The least central charge that holds a charge −1/10 of mass 25 beside an electron, in an S state

In continuous space, with ħ = 1, take particle 1 of mass 1 and charge −1, particle 2 of mass 25 and charge −1/10, and a fixed centre of charge Z:
H = p₁²/2 + p₂²/50 − Z/r₁ − 0.1Z/r₂ + 0.1/r₁₂,
with r₁ and r₂ measured from the centre. The sector with L = 0 and even parity has a level below the 1s energy of particle 1 and the centre exactly when Z exceeds a critical value Z*. Enclose Z*.

Bounds are rounded outwards (lower ones down, upper ones up), with the final value of Z rounded down. Gaps come from the printed numbers, as does the percentage, which is rounded down.

Scaling. In the Bohr units of particle 1 and the centre, with λ = 1/Z, binding means that M(λ) = p₁²/2 + 0.04p₂²/2 − 1/r₁ − 0.1/r₂ + 0.1λ/r₁₂ + ½ has a negative level. M rises with λ, so one trial function bounds λ* = 1/Z* from below. An upper bound needs a proof that M ≥ 0.

Counting levels. With Π the projector on particle 1's 1s state, Cauchy–Schwarz gives 1/r₁₂ ≥ Π/d(r₂), where d(r) = r + 1/r − (1/r + ½)exp(−2r) is the mean of r₁₂ in that state. Outside Π, M is then at least ½ − ⅛ − 0.125 = 0.25. So M has no more negative levels than p²/50 + v in the s wave, with v = (1/10)(λ/d − 1/r). At λ = 1.01, v is −0.14, −0.044, −0.0093, −0.0012, −6.9e-5 and 3.8e-5 at r = 0.5, 1, 2, 4, 8 and 16. By Sturm's theorem, the nodes of the zero-energy solution in a step potential below v bound the number of levels:
λ | nodes at r | levels, at most
1 | 0.90, 21 | 2
1.005 | 0.91, 36 | 2
1.01 | 0.91 | 1
1.03 | 0.91 | 1
2.065 | none | 0
The projection alone thus gives λ* ≤ 2.065.

Temple's bound for a coupling. M = M(1.01) has at most one negative direction, so any ψ with ⟨M⟩ < 0 gives M ≥ −|Mψ⟩⟨Mψ|/|⟨M⟩|. Cauchy–Schwarz bounds |Mψ⟩⟨Mψ| by K × 0.1/r₁₂, with K = ⟨Mψ|10r₁₂|Mψ⟩. Hence λ* ≤ 1.01 + K/|⟨M⟩|, while any ψ gives λ* ≥ 1.01 − ⟨M⟩/⟨0.1/r₁₂⟩. The two sides are optimized separately and evaluated in interval arithmetic, among
ψ = P(Ω) exp(−r₁ − 1.7r₂) + P(Ω − 1) exp(−2r₁ − 7.3r₂),
where each P(n) is any polynomial of degree n in r₁, r₂, r₁₂ (absent for n < 0).
Ω | terms | λ* ≥ | λ* ≤ | gap/(λ* − 1) | seconds
0 | 1 | 1.44 | 4.20 | 4.8 | 0.01
1 | 5 | 1.54 | 2.34 | 1.4 | 0.01
2 | 14 | 1.571 | 1.642 | 0.12 | 0.02
3 | 30 | 1.5731 | 1.5806 | 0.013 | 0.05
4 | 55 | 1.57337 | 1.57412 | 0.0013 | 0.2
5 | 91 | 1.57338 | 1.57351 | 2.3e-4 | 0.6
6 | 140 | 1.573387 | 1.573415 | 4.9e-5 | 2
7 | 204 | 1.5733880 | 1.5733952 | 1.3e-5 | 4
8 | 285 | 1.5733881 | 1.5733907 | 4.5e-6 | 9
9 | 385 | 1.5733881 | 1.5733892 | 1.9e-6 | 20
At Ω = 3, for example, the upper bound's function has ⟨M⟩ ≈ −0.040988 and K ≈ 0.023386. Gaps are divided by λ* − 1 ≈ 0.573. The best bounds give 0.63557065 ≤ Z* ≤ 0.63557110.

What mattered at Ω = 7:
restriction | terms | λ* ≥ | λ* ≤ | gap/(λ* − 1)
no r₁₂ in P | 64 | 1.55 | 2.02 | 0.82
only even powers of r₁₂ | 120 | 1.572 | 1.644 | 0.13
P linear in r₁₂ | 113 | 1.5732 | 1.5807 | 0.013
without exp(−2r₁ − 7.3r₂) | 120 | 1.57338 | 1.57354 | 2.8e-4

What follows. Binding survives a net Coulomb repulsion at long range, down to a central charge at least 36.44% below 1. In the last four rungs the best trial function at its threshold has ⟨r₁₂⟩ = 1.94, 1.94, 1.94 and 1.94 (uncertified), and in the last ⟨1/r₁₂⟩ = 0.722. For Z between Z* and 0.990 the sector has exactly one bound level.